Bose–Bose mixture on the triangular lattice at filling 1/4 + 1/4

Each site of the infinite triangular lattice holds any number of bosons a and b, with n = n_a + n_b. A site has 6 neighbours.
H = −Σ_⟨ij⟩ K_ij + Σ u_i, with K_ij = a_i†a_j + b_i†b_j + h.c. and u = 30n_a(n_a − 1) + 30n_b(n_b − 1) + 30n_a n_b.
Bound e, the lowest energy per site at mean density ⟨n_a⟩ = 1/4 and ⟨n_b⟩ = 1/4.

Bounds and percentage ranges are rounded outwards (lower ends down, upper ends up). Gaps and other percentages come from the printed numbers.

Anderson's bound writes H as a sum of overlapping cluster Hamiltonians h, each at least its lowest level. Single bonds need no chemical potential here. Each h conserves N = Σ n, so small N can be diagonalized (levels at or near the minimum are rounded down, to certified floors). For the tail of large N, h is bounded by a sum of one-site floors, since ±K_ij ≤ n_i + n_j, and minimizing over the composition gives u ≥ (45/2)n² − 30n.
A bond has h = −K₁₂ + (1/6)(u₁ + u₂). On |a, b⟩, |ab, 0⟩ (symmetrized) it is [0, −2; −2, 5]. For N = 0…2 the lowest levels, with their (N_a, N_b), are 0, −1.0001 (1, 0), −0.702 (1, 1). For whole n the floor is 3.75n² − 6n ≥ 5n − 7.25 on each end, so h ≥ 5N − 14.5, which is at least 0.5 from N = 3 on. So e ≥ 3 × (−1.0001) ≥ −3.001.

For the star of bonds around a site, let h be 0.52u + 0.62n at the centre, plus the mean of 0.48u + 0.56n − 3K over its 6 neighbours. For N = 0…6 the lowest levels, with their (N_a, N_b), are 0, −0.896 (1, 0), −1.283 (1, 1), −1.4249 (2, 1), −1.4245 (2, 2), −1.249 (3, 2), −0.878 (3, 3), and none is below 0.024 from there to N = 11. For whole n the floor is 11.7n² − 17.98n ≥ 3n − 9.28 on the centre and 1.8n² − (421/150)n ≥ 3n − 331/75 on each of 6 tips, so h ≥ 3N − 35.76, which is at least 0.24 from N = 12 on. The stars add up to H with u replaced by u + 1.18n, so e ≥ −0.59 − 1.4249 ≥ −2.015.

Trial states bound e from above. The best Gutzwiller product of one-site states that was found has probabilities P(0), P(1), … ≈ 0.506, 0.488, 0.006, <0.001, … with |⟨a⟩| = 0.40 and |⟨b⟩| = 0.40. From its unrounded amplitudes, on-site energy 0.23 and hopping −1.962 give e ≤ −1.732. Products of clusters of 2 sites, holding 1/6 of the bonds, give −1.744. Those of 3 sites, holding 1/3 of the bonds, give −1.760. Those of 4 sites, holding 5/12 of the bonds, give −1.768.

In the table, a cluster's bonds first have equal weights within a class, each with its share of its ends. Then each u, n_a, n_b and bond gets its own weight. The chemical potential is optimized for every entry. Sectors up to the listed N are certified one by one, on symmetric states, which hold the lowest level by Perron–Frobenius. A star's rim is the bonds among its tips. Gaps from the reweighted bounds to −1.768 are relative to T = 1.99, the size of the hopping energy in the cluster product.
clusters | sites | N ≤ | states in the largest sector | e ≥ (equal) | e ≥ (reweighted) | gap | seconds
bonds | 2 | 18 | 50 | −3.001 | −3.001 | 62% | 0.7
pairs of adjacent bonds | 3 | 5 | 32 | −2.372 | −2.371 | 30% | 0.3
triangles | 3 | 5 | 12 | −2.317 | −2.317 | 28% | 0.09
two triangles on one bond | 4 | 6 | 118 | −2.317 | −2.306 | 27% | 0.6
stars | 7 | 12 | 4288 | −2.016 | −2.015 | 12% | 9
stars with their rims | 7 | 10 | 18447 | −2.040 | −2.013 | 12% | 27

Once averaged over the lattice's symmetries, a state has the same ⟨n⟩, ⟨u⟩ and ⟨K⟩ throughout each class, and reweighting exploits that. The optimum of the equally weighted stars with their rims has these uncertified averages:
part | averages | its best share of the class's u or K
α: 1 site of degree 6 | ⟨n⟩ = 0.49, ⟨u⟩ = 0.235 | 0.46
β: 6 sites of degree 3 | ⟨n⟩ = 0.50, ⟨u⟩ = 0.226 | 0.54
6 bonds α–β | ⟨K⟩ = 0.74 | 0.90
6 bonds β–β | ⟨K⟩ = 0.78 | 0.10
After reweighting, ⟨u⟩ = 0.233 on sites and ⟨K⟩ = 0.75 on bonds. Leaving the weights of n, of u or of the bonds unoptimized gives −2.020, −2.031 or −2.040. With all weights free, also making equivalent sites agree on every P(n) up to n = 4 adds nothing visible. At the reweighted optimum (−2.013) the 7-site cluster has N = 3 and 4 with weights 0.50 and 0.50, and P(n) ≈ 0.507, 0.486, 0.007, <0.001, … on a site of degree 6, against 0.506, 0.488, 0.006, <0.001, … in the cluster product. Thus −2.013 ≤ e ≤ −1.768, and the Gutzwiller bound is too high by 1.8% to 15% of T.

With the hopping scaled by s, using reweighted two triangles on one bond:
s | e ≥ | Gutzwiller e ≤
1/4 | −0.524 | −0.389
1/2 | −1.088 | −0.807
3/4 | −1.684 | −1.255
5/4 | −2.949 | −2.235
3/2 | −3.608 | −2.764
2 | −4.963 | −3.887
As e is concave in s, the true hopping energy at s = 1 is at least (−4.963 + 1.768)/1 = −3.195 and at most (−1.768 + 0.524)/0.75 < −1.658.